Heisenberg triangle of three spins with a mode that reaches one spin

With Pauli matrices X, Y, Z, and no cut-off on the quanta, whose energy is the unit,
H = h + a†a + gV(a + a†), g = 1,
h = X₁ + X₂ + X₃ + X₁X₂ + Y₁Y₂ + Z₁Z₂ + X₁X₃ + Y₁Y₃ + Z₁Z₃ + X₂X₃ + Y₂Y₃ + Z₂Z₃,
V = Z₃.
Enclose the lowest energy E.

Bounds, which may include a small safety margin, are rounded outwards (lower ones down, upper ones up). Gaps come from the printed numbers.

h has the lowest level −4.000. With |A|² = A†A, dropping |a + gV|² leaves h − V² ≥ −5.000, where
V² = 1.
The bound ignores the commutators
C = [h, V] = −2iY₃ − 2i(X₁Y₃ − Y₁X₃ + X₂Y₃ − Y₂X₃),
D = [V, C] = −4X₃ − 4(X₁X₃ + Y₁Y₃ + X₂X₃ + Y₂Y₃),
C†C = 20 + 8(X₁ + X₂) + 8(X₁X₂ + Y₁Y₂ − Z₁Z₃ − Z₂Z₃).

Eigenstates have ⟨[H, Va]⟩ = ⟨(C − V)a − gV²⟩ = 0. Adding cg times this and its adjoint turns the square into |a + g(1 − c)V − gcC|², and leaves h − g²[(1 + c²)V² − c(1 − c)D + c²C†C]. Its lowest level, a lower bound on E for any c, is at least −4.823 at c = 0.05, −4.691 at 0.1, −4.603 at 0.15, −4.610 at 0.2 and −4.996 at 0.25 (near the best of eleven values tried, 10 ms in all). For c = 0.15 the operator is
h − 1.0225V² + 0.1275D − 0.0225C†C = −1.4725 + 0.82(X₁ + X₂) + 0.49X₃ + 0.82(X₁X₂ + Y₁Y₂) + Z₁Z₂ + 0.49(X₁X₃ + Y₁Y₃ + X₂X₃ + Y₂Y₃) + 1.18(Z₁Z₃ + Z₂Z₃).

The adiabatic bound works with the coordinate q = (a + a†)/2 instead. The zero-point energy of an oscillator of frequency κ gives a†a ≥ (1 − κ²)q² − (1 − κ)/2, and what is left can be minimized at each q. The lowest level of h + 2qV is concave in q, so it lies above its chords, and its slope is at most 2 in size. At q = 0, ±0.2, …, ±1.2 it is at least −4.001, −4.078, −4.281, −4.563, −4.887, −5.237, −5.601. With κ = 0.3 the worst piece is −3.487 − 1.75q + 0.91q² − 0.35, at q ≈ 0.962, so E ≥ −4.679. A finer and wider grid gives −4.677 at κ = 0.25, and a coherent state at q = 0.85 gives E ≤ −4.249.

Ritz gives −4.302 with 1 quantum, −4.391 with 2, −4.4338 with 4 and −4.4365442 with 8. From below, E ≥ x if every 8×8 pivot Fₙ = h + n − x − (n + 1)g²VFₙ₊₁⁻¹V is positive, where a completed square shows Fₙ ≥ n/2 for large n. With that and Ritz at 19 quanta, E is in [−4.4365454, −4.4365453] (40 ms). Relative to the shift from h's level (≈ 0.437) the gaps are 129% (square), 38% (commutator) and 55% (adiabatic).

uncertified means | h | D | C†C
lowest level at c = 0 | −4.00 | 6.67 | 14.67
at c = 0.15 | −4.00 | 4.00 | 4.00
Ritz state, with ⟨a†a⟩ ≈ 0.39 | −3.69 | 2.74 | 4.00

As g varies, with the lower bounds on the left:
g | square | commutator (c) | adiabatic (κ) | E | coherent state
0.25 | −4.063 | −4.036 (0.2) | −4.033 (0.94) | [−4.022, −4.021] | −3.999
0.5 | −4.250 | −4.142 (0.2) | −4.135 (0.75) | [−4.089, −4.088] | −3.999
0.75 | −4.563 | −4.327 (0.2) | −4.334 (0.5) | [−4.216, −4.215] | −4.006
1 | −5.000 | −4.603 (0.15) | −4.677 (0.25) | [−4.437, −4.436] | −4.249
1.5 | −6.250 | −5.553 (0.1) | −5.833 (0.1) | [−5.393, −5.392] | −5.360
2 | −8.000 | −7.291 (0.05) | −7.548 (0.05) | [−7.068, −7.067] | −7.062